Bounds on Be₂Li⁹⁺ (line, R = 1.25 bohr) carried over from other molecules

Two electrons move in the continuum around fixed nuclei: Be(1), Be(2) and Li lie on a line in that order, with spacing R, where R = 1.25. In atomic units Ĥ = h₁ + h₂ + 1/r₁₂, with h = −∇²/2 − 4/r_Be(1) − 4/r_Be(2) − 3/r_Li. Energies omit the nuclear repulsion, 12/1.25 + 16/1.25 + 12/2.5 = 27.2. The point group is C∞v, of whose rotations about the z axis only multiples of 45° are used to sort the states. How well do certified results for other charges and sizes bound the energy E of its lowest singlet and triplet, with no new integral?

Bounds are rounded outwards (lower ones down, upper ones up), with L/κ and its weighted sum rounded down. Percentages come from the printed numbers.

Let another molecule have the certified lower bound L, and fit on some of these centres when enlarged κ times. Scaling gives κT − ΣZ/r + 1/r₁₂ ≥ L/κ with its charges Z, where T is the kinetic energy. From a library of solved molecules of comparable charge and size, a linear program picks some, with weights w that use no more repulsion than Ĥ has (Σw ≤ 1), and leave a share t = 1 − Σwκ ≥ 0 of T. If charges totalling z are still missing, they and tT are bounded like a hydrogenic atom, which costs z²/t for singlets and 5z²/(8t) for triplets. Then E is at least Σ wL/κ less that cost. Each row names a molecule, its charges and the centres that it is put on, and κ is the first two centres' distance here over that in the molecule (rounded up if irrational).

singlets of diatomics | L | κ | Z at Be(1) | Z at Be(2) | Z at Li | L/κ | w
C₂¹⁰⁺ (6, 6) on Be(1), Be(2) | −44.857 | 1.25/1.25 = 1 | 6 | 6 | 0 | −44.857 | 5/12
C₂¹⁰⁺ (6, 6) on Be(2), Li | −44.857 | 1.25/1.25 = 1 | 0 | 6 | 6 | −44.857 | 0.25
F₂¹⁶⁺ (9, 9) on Be(1), Li | −94.620 | 2.5/1.25 = 2 | 9 | 0 | 9 | −47.310 | 1/6
weighted sum |  | 1 | 4 | 4 | 3 | −37.7897 | 5/6

No charge is missing, so E ≥ −37.7897.

singlets of up to three centres | L | κ | Z at Be(1) | Z at Be(2) | Z at Li | L/κ | w
Li₂H⁵⁺ (3, 3, 1) on Be(1), Be(2), Li | −12.286 | 1.25/2 = 0.625 | 3 | 3 | 1 | −19.658 | 0.0625
Li₂He⁶⁺ (3, 3, 2) on Be(1), Be(2), Li | −14.610 | 1.25/1.5 = 5/6 | 3 | 3 | 2 | −17.532 | 0.09375
Be₃¹⁰⁺ (4, 4, 4) on Be(1), Be(2), Li | −27.140 | 1.25/1.25 = 1 | 4 | 4 | 4 | −27.140 | 0.6875
B₂⁸⁺ (5, 5) on Be(1), Be(2) | −34.558 | 1.25/1 = 1.25 | 5 | 5 | 0 | −27.647 | 0.15625
weighted sum |  | 1 | 4 | 4 | 3 | −25.8509 | 1

No charge is missing, so E ≥ −25.8509. From above, the library's best singlet trial function for this shape, that of Li₂He⁶⁺ (3, 3, 2) on Be(1), Be(2), Li, with κ = 5/6, has T ≤ 7.876, 1/r₁₂ ≤ 0.928 and Σ1/r ≥ 3.105 at Be(1), 3.979 at Be(2) and 1.078 at Li, so E ≤ 7.876/(5/6)² + (0.928 − 4·3.105 − 4·3.979 − 3·1.078)/(5/6) ≤ −25.428.

triplets of diatomics | L | κ | Z at Be(1) | Z at Be(2) | Z at Li | L/κ | w
C₂¹⁰⁺ (6, 6) on Be(1), Be(2) | −44.837 | 1.25/1.25 = 1 | 6 | 6 | 0 | −44.837 | 5/12
C₂¹⁰⁺ (6, 6) on Be(2), Li | −44.837 | 1.25/1.25 = 1 | 0 | 6 | 6 | −44.837 | 0.25
F₂¹⁶⁺ (9, 9) on Be(1), Li | −94.619 | 2.5/1.25 = 2 | 9 | 0 | 9 | −47.310 | 1/6
weighted sum |  | 1 | 4 | 4 | 3 | −37.7764 | 5/6

No charge is missing, so E ≥ −37.7764.

triplets of up to three centres | L | κ | Z at Be(1) | Z at Be(2) | Z at Li | L/κ | w
Li₂H⁵⁺ (3, 3, 1) on Be(1), Be(2), Li | −12.256 | 1.25/2 = 0.625 | 3 | 3 | 1 | −19.610 | 0.0625
Li₂He⁶⁺ (3, 3, 2) on Be(1), Be(2), Li | −14.317 | 1.25/1.5 = 5/6 | 3 | 3 | 2 | −17.181 | 0.09375
Be₃¹⁰⁺ (4, 4, 4) on Be(1), Be(2), Li | −26.610 | 1.25/1.25 = 1 | 4 | 4 | 4 | −26.610 | 0.6875
B₂⁸⁺ (5, 5) on Be(1), Be(2) | −34.001 | 1.25/1 = 1.25 | 5 | 5 | 0 | −27.201 | 0.15625
weighted sum |  | 1 | 4 | 4 | 3 | −25.3809 | 1

No charge is missing, so E ≥ −25.3809. From above, the library's best triplet trial function for this shape, that of Li₂He⁶⁺ (3, 3, 2) on Be(1), Be(2), Li, with κ = 5/6, has T ≤ 9.206, 1/r₁₂ ≤ 0.667 and Σ1/r ≥ 3.673 at Be(1), 3.700 at Be(2) and 1.033 at Li, so E ≤ 9.206/(5/6)² + (0.667 − 4·3.673 − 4·3.700 − 3·1.033)/(5/6) ≤ −25.052.

Solving this system directly shows the losses. In brackets is each bound's distance from the direct upper bound, relative to the ionization energy (the ion's ground energy, from a separate trial function, less this level's upper bound: −13.685 + 25.603 = 11.918 for ¹Σ⁺, −13.685 + 25.212 = 11.527 for ³Σ⁺):

spin | direct enclosure | direct, without electron repulsion | carried lower bounds | carried upper bound
singlet | [−25.604664, −25.603812] | −27.440 (15%) | −37.7897 (102%), −25.8509 (2.1%) | −25.428 (1.5%)
triplet | [−25.2122987, −25.2122189] | −26.078 (7.5%) | −37.7764 (109%), −25.3809 (1.5%) | −25.052 (1.4%)

The carried bounds alone put the triplet at least 0.0471 above the singlet.